The order of the levels of a string-breaking potential for strangeonium

In the continuum in three dimensions, H = −2∇² + V(r), in GeV and GeV⁻¹, for two quarks of mass 0.5, with V(r) = −0.5/r + 2(1 − e^(−0.1r)). A level's label starts with its number of radial nodes plus one. In what order do the lowest levels come, and how short a proof does each step have?

Bounds are rounded outwards (lower ones down, upper ones up), and each staircase's heights away from the curve that it bounds, sometimes with an extra margin. Gaps between levels come from the printed numbers.

At a fixed energy ε, w = √r times the radial function obeys w″ = Qw in the variable ln r, with Q = (ℓ + ½)² + 0.5r²(V − ε). By Sturm's theorem its zeros count the sector's levels below ε, and raising Q can only remove zeros. So a staircase above Q can prove that one level is below ε, and a staircase below Q that the next is above. The table lists consecutive levels from a validated integration, with the running number of states, not counting spin. It then gives the gap to the next level, between the middles of their intervals and relative to the lower one's binding energy below V(∞) = 2, a separating ε, and the fewest steps found for the two staircases, with at most 60 each and round radii.

level | E between | states | gap | ε | steps
1s | 0.692 and 0.693 | 1 | 30% | 0.97 | 5 + 3
1p | 1.0908 and 1.0909 | 4 | 18% | 1.17 | 10 + 13
2s | 1.2547 and 1.2548 | 5 | 14% | 1.31 | 24 + 6
1d | 1.3607 and 1.3608 | 10 | 18% | 1.4 | 14 + 10
2p | 1.4759 and 1.4760 | 13 | 17% | 1.54 | 15 + 10
1f | 1.5660 and 1.5661 | 20 | 3.5% | – | none found
3s | 1.5813 and 1.5814 | 21 | 15% | 1.61 | 52 + 17
2d | 1.6449 and 1.6450 | 26 | 21% | 1.68 | 20 + 22
3p | 1.7189 and 1.7190 | 29 | – | – | –

Two of these pairs of staircases are written out below. On a step of height ±k², let a be k times its length in ln r. Then y = w′/w becomes k(y + k tanh a)/(k + y tanh a) for +k², and k(y − k tan a)/(k + y tan a) for −k². A finite first step starts w at y = k, and the last step adds a zero if it's entered with y < −k. A wall is an infinitely high step, which starts w at zero or ends the count. Each row gives the radius where a step ends, its height (proved in interval arithmetic), a, the new y and the zeros so far. The proof itself uses unrounded a and y.

For 1p < 1.17, Q = 2.25 − 0.25r + 0.415r² − r²e^(−0.1r), and a staircase above Q must give at least one zero:
r | height | a | y | zeros
1.65 | 2.26 | – | 1.503 | 0
2.4 | 0.66 | 0.3044 | 1.127 | 0
3.1 | −0.49 | 0.1792 | 0.7746 | 0
3.8 | −1.58 | 0.2559 | 0.3838 | 0
4.5 | −2.58 | 0.2716 | −0.05951 | 0
7.1 | −3.38 | 0.8384 | −2.182 | 0
8.4 | −1.02 | 0.1698 | −3.742 | 0
10 | 4.47 | 0.3686 | −7.978 | 0
14.5 | 36.57 | 2.247 | 7.116 | 1
∞ | wall | – | – | 1

For 2s > 1.17, Q = 0.25 − 0.25r + 0.415r² − r²e^(−0.1r), and a staircase below Q must give at most one zero:
r | height | a | y | zeros
0.27 | 0.14 | – | 0.3742 | 0
0.6 | −0.09 | 0.2396 | 0.2306 | 0
0.89 | −0.37 | 0.2398 | 0.07494 | 0
1.2 | −0.73 | 0.2553 | −0.1448 | 0
1.5 | −1.13 | 0.2372 | −0.4155 | 0
1.85 | −1.64 | 0.2686 | −0.8432 | 0
2.3 | −2.34 | 0.3331 | −1.696 | 0
2.95 | −3.36 | 0.4562 | −4.753 | 0
7.9 | −6.08 | 2.429 | −0.9837 | 1
9.2 | −4.15 | 0.3103 | −1.937 | 1
10.5 | −0.66 | 0.1074 | −2.725 | 1
12.5 | 4.79 | 0.3816 | −3.527 | 1
∞ | 17.2 | – | k ≈ 4.147 | 1

For 1d < 1.4, Q = 6.25 − 0.25r + 0.3r² − r²e^(−0.1r), and a staircase above Q must give at least one zero:
r | height | a | y | zeros
2.4 | 6.26 | – | 2.502 | 0
3.3 | 2.85 | 0.5376 | 1.928 | 0
4 | 0.87 | 0.1794 | 1.531 | 0
4.6 | −0.67 | 0.1144 | 1.183 | 0
5.2 | −1.9 | 0.1690 | 0.8268 | 0
5.8 | −3.01 | 0.1895 | 0.4528 | 0
6.6 | −3.94 | 0.2565 | −0.06397 | 0
8.8 | −4.83 | 0.6322 | −1.710 | 0
9.8 | −3.43 | 0.1993 | −2.563 | 0
11 | −0.47 | 0.07919 | −3.721 | 0
12 | 3.08 | 0.1527 | −5.090 | 0
14 | 13.22 | 0.5605 | −11.24 | 0
19 | 55.81 | 2.281 | 8.286 | 1
∞ | wall | – | – | 1

For 2p > 1.4, Q = 0.05(45 − 5r + 6r²) − r²e^(−0.1r), and a staircase below Q must give at most one zero:
r | height | a | y | zeros
1.35 | 0.86 | – | 0.9274 | 0
1.95 | −0.23 | 0.1764 | 0.6261 | 0
2.5 | −1.37 | 0.2908 | 0.2377 | 0
3.1 | −2.7 | 0.3535 | −0.3498 | 0
3.7 | −4.03 | 0.3552 | −1.170 | 0
4.6 | −5.92 | 0.5297 | −3.612 | 0
10.5 | −9.35 | 2.524 | −0.7819 | 1
12.5 | −5.89 | 0.4231 | −2.193 | 1
15 | 1.23 | 0.2022 | −3.256 | 1
∞ | 15.79 | – | k ≈ 3.974 | 1